An entropy bound for a polygonal well

(a) A particle in the plane has H = −∇² + N² (ħ²/2m = 1), where N = max[|2x − 3y|, |3x − y|, |x + y|]. Enclose its lowest energy E₀.
(b) As in (a), with N = max[|y − 4x|, |2x − 3y|].
(c) As in (a), with N = max[|y − 6x|, |2x − 3y|].

Bounds are rounded outwards (lower ones down, upper ones up). Percentage gaps come from the rounded numbers as printed.

(a) Cut the polygon N ≤ 1 into triangles from the origin, which come in opposite pairs. Half of the polygon's sides are
  2x − 3y = 1 from (−2/5, −3/5) to (2/7, −1/7): area 4/35, |∇N|² = 13
  3x − y = 1 from (2/7, −1/7) to (1/2, 1/2): area 3/28, |∇N|² = 10
  x + y = 1 from (1/2, 1/2) to (2/5, 3/5): area 1/20, |∇N|² = 2
So its area is A = 2(4/35 + 3/28 + 1/20) = 19/35, and |∇N|² has the mean μ = 2(52/35 + 15/14 + 1/10)/(19/35) = 186/19.

The logarithmic Sobolev inequality and Gibbs's principle give βE₀ ≥ 2 + ln(πβ/Z) for every β > 0, where Z = ∫exp(−βN²) = A/β. The best β makes the right side 2. The logarithmic Sobolev bound is E₀ ≥ 2√(π/A) = 2√(35π/19) = 2√665·√π/19 > 4.81.

A maximum exceeds an average, so N² ≥ (1/2)(2x − 3y)² + (1/2)(3x − y)² = 13x²/2 − 9xy + 5y². With that oscillator's matrix M, E₀ ≥ √(tr M + 2√det M) = √(23/2 + 2√(49/4)) = √74/2 > 4.30, which is worse.

The state exp(−aN²/2) has the energy μa + 1/a. The best width of the trial state gives E₀ ≤ 2√μ = 2√(186/19) = 2√3534/19 < 6.26.

So 4.81 ≤ E₀ ≤ 6.26, a gap of 23% of the upper bound. A grid gives about 5.35 (uncertified).

(b) Half of the polygon's sides are
  y − 4x = 1 from (−1/5, 1/5) to (−2/5, −3/5): area 1/10, |∇N|² = 17
  2x − 3y = 1 from (−2/5, −3/5) to (1/5, −1/5): area 1/10, |∇N|² = 13
So its area is A = 2(1/10 + 1/10) = 2/5, and |∇N|² has the mean μ = 2(17/10 + 13/10)/(2/5) = 15.

The logarithmic Sobolev bound is E₀ ≥ 2√(π/A) = 2√(5π/2) = √10·√π > 5.60.

A maximum exceeds an average, so N² ≥ (1/2)(y − 4x)² + (1/2)(2x − 3y)² = 10x² − 10xy + 5y². With that oscillator's matrix M, E₀ ≥ √(tr M + 2√det M) = √(15 + 2√25) = 5, which is worse.

The best width of the trial state gives E₀ ≤ 2√μ = 2√15 < 7.75.

So 5.60 ≤ E₀ ≤ 7.75, a gap of 28% of the upper bound. A grid gives about 6.22 (uncertified).

(c) Half of the polygon's sides are
  y − 6x = 1 from (−1/8, 1/4) to (−1/4, −1/2): area 1/16, |∇N|² = 37
  2x − 3y = 1 from (−1/4, −1/2) to (1/8, −1/4): area 1/16, |∇N|² = 13
So its area is A = 2(1/16 + 1/16) = 1/4, and |∇N|² has the mean μ = 2(37/16 + 13/16)/(1/4) = 25.

The logarithmic Sobolev bound is E₀ ≥ 2√(π/A) = 2√(4π) = 4√π > 7.08.

A maximum exceeds an average, so N² ≥ (4/5)(y − 6x)² + (1/5)(2x − 3y)² = 148x²/5 − 12xy + 13y²/5. With that oscillator's matrix M, E₀ ≥ √(tr M + 2√det M) = √(161/5 + 2√(1024/25)) = 3√5 > 6.70, which is worse.

The best width of the trial state gives E₀ ≤ 2√μ = 2√25 = 10.

So 7.08 ≤ E₀ ≤ 10.00, a gap of 29% of the upper bound. A grid gives about 8.10 (uncertified).